Closed-form bounds for a C₁₆H₁₂ non-Kekulé diradical with three hexagons in the Hubbard model

The molecule is C₁₆H₁₂, with the SMILES [CH2]C=Cc1cc2c3c(cccc3c1)[CH]C=C2. Its 16 carbons, numbered in that order, have one π orbital each, and the 18 bonds are 1–2–…–13, 14–15–16, 4–13, 6–16, 7–12 and 8–14. The Hamiltonian is H = −t Σ hᵢⱼ + U Σ nᵢ↑nᵢ↓, where hᵢⱼ = Σσ (c†ᵢσ cⱼσ + h.c.) hops along a bond. Here t = 1 and U = 2.4, so energies are in units of t.

We bracket E₀, the lowest energy of this finite lattice model with 16 π electrons, from the bond graph and its spectrum. Working figures are rounded, while bounds come from interval arithmetic.

Bounds are rounded outwards (lower ones down, upper ones up), and working figures to the nearest. Gaps and percentages come from the printed bounds, and a percentage after “at least” is rounded down.

The graph is bipartite, with the nine atoms 1, 3, 5, 7, 9, 11, 13, 14 and 16 on one sublattice and seven on the other, so by Lieb's theorem the ground state has spin 1. Its adjacency matrix A has two zero eigenvalues, and the others are ±x, where y = x² solves y⁷ − 18y⁶ + 128y⁵ − 467y⁴ + 945y³ − 1064y² + 622y − 147 = 0. So x = 2.47283, 1.93543, 1.73205, 1.46260 and 1 (three times). Dropping the repulsion gives E₀ ≥ −2Σx ≥ −21.206.

At half filling the repulsion equals 1.2Σ(nᵢ − 1)². Give each atom all of its repulsion and half of each hop. Its d neighbours act as one orbital with hopping √d/2, so that star's lowest energy is 0.6 − √(0.36 + d). With one of degree 1, 10 of degree 2 and five of degree 3, E₀ ≥ −0.5662 − 10×0.9363 − 5×1.2331 = −16.0947.

Langer and Mattis's bound splits H − 9.6 by spin, into two copies of Tσ + 0.6Σsᵢ(nᵢσ − ½), where Tσ is one spin's hopping and sᵢ = 2nᵢ,−σ − 1 = ±1 is conserved. With s the diagonal matrix of those signs, each is at least −½tr√(A² + 0.36 − 0.6(As + sA)). Changing sign on one sublattice reverses only the last term, so by concavity it can be dropped:
E₀ ≥ 9.6 − tr√(A² + 0.36) ≈ 9.6 − 2(2.5446 + 2.0263 + 1.8330 + 1.5809 + 3×1.1662) − 2×0.6 = −14.5668, and the certified bound is E₀ ≥ −14.567.

Counting closed walks avoids the eigenvalues. From tr A² = 36, Jensen's inequality gives E₀ ≥ 9.6 − 16√(9/4 + 0.36) ≥ −16.249. The graph has 18 bonds, 25 two-bond paths, 35 three-bond paths, five three-armed stars and three 6-cycles, so tr A⁴ = 2×18 + 4×25 = 136 and tr A⁶ = 2×18 + 12×25 + 6×35 + 12×5 + 12×3 = 642. The Gauss rule with these moments of y = x² has nodes at the roots of 110y² − 672y + 577, 1.0335 and 5.0756, with weights 11.1846 and 4.8154. It can only overestimate √(y + 0.36), whose fourth derivative is negative, so E₀ ≥ −14.830, which recovers 84% of the 1.682 that Jensen lost.

For upper bounds, let the two spins fill the negative levels of −A with opposite staggered potentials ±Δ. At Δ = 0.5, with ω = √(x² + Δ²), each eigenvalue ±x contributes −x²/ω to the hopping energy and Δ/ω to the total staggered moment.

x | eigenvalues | ω | x²/ω | Δ/ω
2.47283 | 2 | 2.52287 | 2.42378 | 0.19819
1.93543 | 2 | 1.99897 | 1.87391 | 0.25013
1.73205 | 2 | 1.80277 | 1.66410 | 0.27735
1.46260 | 2 | 1.54570 | 1.38397 | 0.32348
1.00000 | 6 | 1.11803 | 0.89443 | 0.44722
0.00000 | 2 | 0.50000 | 0.00000 | 1.00000

The hopping energy is −20.05810, and the moment per atom is m = 0.423851. Each atom's double occupancy is (1 − mᵢ²)/4, and uneven moments only lower the total, so this spin-density wave's repulsion is at most 9.6(1 − m²) ≈ 7.87536, and E₀ ≤ −12.182. A self-consistent unrestricted determinant reaches −12.276, with |n↑ − n↓| = 0.69 (1), 0.57 (3), 0.50 (5, 13), 0.44 (2), 0.43 (9, 11, 14, 16), 0.35 (10, 15), 0.31 (4), 0.28 (6, 12), 0.27 (7) and 0.26 (8) on the atoms in brackets.

A product of singlets puts the six-electron ground state on the hexagon {4, 5, 6, 7, 12, 13} (at most −4.9928) and the two-electron one on 2–3, 8–9, 10–11 and 14–15 (1.2 − √5.44 = −1.1324 each), and leaves one electron on each of atoms 1 and 16. The other eight bonds average to zero, so E₀ ≤ −9.522.

With the unrestricted determinant, −14.567 ≤ E₀ ≤ −12.276, a gap of 19% of that state's binding energy from separate atoms. A matrix-product state of bond dimension 200 reaches −13.434, so at least 50% of that gap is on the upper side. Redoing the closed-form constructions at other U gives:

U | E₀ ≥ | ≤ spin-density wave | ≤ product of singlets | gap to the best of these
0.5 | −19.537 | −19.242 | −14.337 | 1.5%
1 | −18.027 | −17.297 | −12.847 | 4.2%
2 | −15.449 | −13.546 | −10.353 | 14%
4 | −11.721 | −8.271 | −6.982 | 42%
8 | −7.591 | −4.397 | −3.936 | 73%
16 | −4.268 | −2.236 | −2.045 | 91%